The ground-state spin of Ni₆Cu₃ as a 9-site fragment of the face-centred cubic lattice

Sites 1, 4, 5, 6, 7, 9 are Ni²⁺ (s = 1); sites 2, 3, 8 are Cu²⁺ (s = 1/2). H = Σ J Sᵢ·Sⱼ over 13 bonds (model values, cm⁻¹):
J = 20 on 1–2, 1–3, 3–5, 3–7, 5–8, 7–8
J = 12 on 4–5, 4–7, 5–6, 5–7, 7–9
J = −10 on 2–3, 3–8
Without diagonalizing, which total spin from 1/2 to 15/2 has the least energy E(S)? M is the total Sᶻ.

Bounds are rounded outwards (lower ones down, upper ones up) unless marked “about”. Differences and the percentage come from the printed bounds.

Lieb–Mattis fails on the loop 3–5–7–3, with its 3 antiferromagnetic bonds. A best collinear state turns 2, 3, 4, 6, 8, 9 down and frustrates 5–7, for an energy −125 + 2×12 = −101 and |M| = 3/2.

S(A) sums the spins on the sites A, and a ⊗ b → c gives the sizes of two spins and of their sum. In a coupled state Sᵢ acts as gᵢS(A) (projection theorem), with g = 1 at first. Joining A to B adds the energy K times the product S(A)·S(B), where K = Σ J gᵢgⱼ over the bonds between them:
  Align S(3,4,6) to 5/2: g = 1/5 for s = 1/2 and 2/5 for s = 1.
  S₁ with S₂, 1 ⊗ 1/2 → 1/2: product (0.75 − 2 − 0.75)/2 = −1, K = 20, energy −20; g scales by (2 − 1)/0.75 = 4/3 and −1/3.
  S(1,2) with S(3,4,6), 1/2 ⊗ 5/2 → 2: product (6 − 0.75 − 8.75)/2 = −1.75, K = 20×(1/5)×(4/3) − 10×(−1/3)×(1/5) = 6, energy −10.5; g scales by (0.75 − 1.75)/6 = −1/6 and 7/6.
  S(1,2,3,4,6) with S₈, 2 ⊗ 1/2 → 5/2: product (8.75 − 6 − 0.75)/2 = 1, K = −10×(7/30) = −7/3, energy −7/3; g scales by (6 + 1)/8.75 = 4/5 and 1/5.
  S(1,2,3,4,6,8) with S₅, 5/2 ⊗ 1 → 3/2: product (3.75 − 8.75 − 2)/2 = −3.5, K = 20×(14/75) + 2×12×(28/75) + 20×(1/5) = 1252/75, energy −4382/75; g scales by (8.75 − 3.5)/3.75 = 7/5 and −2/5.
  S(1…6,8) with S₉, 3/2 ⊗ 1 → 5/2: product (8.75 − 3.75 − 2)/2 = 1.5, K = 0, energy 0; g scales by (3.75 + 1.5)/8.75 = 3/5 and 2/5.
  S(1…6,8,9) with S₇, 5/2 ⊗ 1 → 3/2: product (3.75 − 8.75 − 2)/2 = −3.5, K = 20×(98/625) + 12×(196/625) + 12×(−6/25) + 20×(21/125) + 12×(2/5) = 12.1792, energy −42.6272.
So min E ≤ −20 − 10.5 − 7/3 − 4382/75 − 42.6272 = −133.8872, with S = 3/2. A matrix-product state certifies E(3/2) ≤ −141.15. Any sector with a lower bound above that is out.

Split H − 34M into solvable pieces, whose minima add up to a lower bound. M′ is a piece's own M:
  7 S₁·S₂ − 10M′ is least at 1 ⊗ 1/2 → 1/2: 7×(−1) − 10×(1/2) = −12
  −10 S₂·S₃ is least at 1/2 ⊗ 1/2 → 1: 10×(−0.25) = −2.5
  −20 S₃·S₈ is least at 1/2 ⊗ 1/2 → 1: 20×(−0.25) = −5
  13 S₁·S(2,3) − 24M′ is least at 1 ⊗ 1 → 1: 13×(−1) − 24×1 = −37
  7 S₃·S(1,5,7) is least at 1/2 ⊗ 3 → 5/2: 7×(−2) = −14
  5 S₅·S(4,6) − 10M′ is least at 1 ⊗ 2 → 1: 5×(−3) − 10×1 = −25; likewise S₇·S(4,9)
  5 S₅·S(6,8) − 7.5M′ is least at 1 ⊗ 3/2 → 1/2: 5×(−2.5) − 7.5×(1/2) = −16.25; likewise S₇·S(8,9)
  2 S₅·S(4,6,8) − 4.5M′ is least at 1 ⊗ 5/2 → 3/2: 2×(−3.5) − 4.5×(3/2) = −13.75; likewise S₇·S(4,8,9)
  S(4,5,7)² − 2M′ is least at spin 0: 0 − 2×0 = 0
  5 S(3,5,7,8)² − 7M′ is least at spin 0: 5×0 − 7×0 = 0
  3 S(5,7)·S(3,4,8) − 3M′ is least at 2 ⊗ 2 → 0: 3×(−6) − 3×0 = −18
Bonds in several pieces get their full J: 13 + 7 = 20 on 1–2, 1–3; 10 + 7 + 3 = 20 on 3–5; 10 − 20 = −10 on 3–8; 5 + 3 + 2×2 = 12 on 4–5; 2×5 + 2 = 12 on 5–6; 10 + 2 = 12 on 5–7; 10 + 5 + 3 + 2 = 20 on 5–8 (and bonds equivalent by symmetry). The pieces' fields total 24 + 10 = 34 on 1, 2; 24 + 7 + 3 = 34 on 3; 2×10 + 2×4.5 + 3 + 2 = 34 on 4; 10 + 7.5 + 7 + 4.5 + 3 + 2 = 34 on 5, 7; 10 + 7.5 + 4.5 = 22 on 6, 9; 2×7.5 + 7 + 2×4.5 + 3 = 34 on 8. The field missing on single spins costs at most 2×12×1 = 24. Subtract the squares' s(s+1) terms, 33.5. The sum is −12 − 2.5 − 5 − 37 − 14 − 2×25 − 2×16.25 − 2×13.75 − 18 − 24 − 33.5 = −256, so at M = S, E(S) ≥ −256 + 34S. That reaches −141.15 at S ≈ 3.38, and excludes S ≥ 7/2.

A moment bound minimizes ⟨H⟩ requiring only ⟨O†O⟩ ≥ 0 for spin polynomials O of a given degree (at degree 3, scalars and vectors on connected sites), and that S² acts as S(S+1) in the moments used. Optimality adds two facts about a sector's lowest state: ⟨[H, Sᵢ·Sⱼ×Sₖ]⟩ = 0, and ⟨[O, [H, O]]⟩ ≥ 0 for O = Σ c Sᵢ·Sⱼ. Certified bounds on E(S) (costs are for S = 3/2), with a dash where one wasn't run:
S | multiplets | degree 1 (24 moments, <0.1 s) ≥ | degree 2 (333, 0.2 s) ≥ | + optimality (333, 0.5 s) ≥ | + degree 3 (926, 2 s) ≥ | trial ≤
1/2 | 178 | −213.16 | −135.95 | −135.55 | −134.65 | −134.50
3/2 | 272 | −226.62 | −142.05 | −141.78 | −141.21 | −141.15
5/2 | 258 | −229.01 | −131.42 | −130.76 | −129.41 | −129.22
7/2 | 177 | −209.47 | −105.45 | – | – | –
The spins not listed are already excluded.

Degree 1 removes none; degree 2 removes S = 1/2 and 5/2. E(3/2) is enclosed to 0.06 cm⁻¹ (0.043% of 141.15). So the ground state has S = 3/2, as the collinear state suggests. The lowest level of another spin lies between −134.65 + 141.15 = 6.5 and −134.5 + 141.21 = 6.71 cm⁻¹ higher. In H − hM, no higher spin crosses before h = −129.41 + 141.15 = 11.74 cm⁻¹, about 13 T at g = 2 (0.9337 cm⁻¹ per tesla).

Uncertified mean ⟨Sᶻᵢ⟩ at M = S = 3/2 in the last relaxation (trial state in brackets): −0.41 (−0.42) on {1}, 0.17 (0.17) on {2}, 0.24 (0.25) on {3}, 0.71 (0.72) on {4}, −0.53 (−0.53) on {5,7}, 0.77 (0.77) on {6,9}, 0.30 (0.30) on {8}. Over all sites they add up to M, apart from rounding.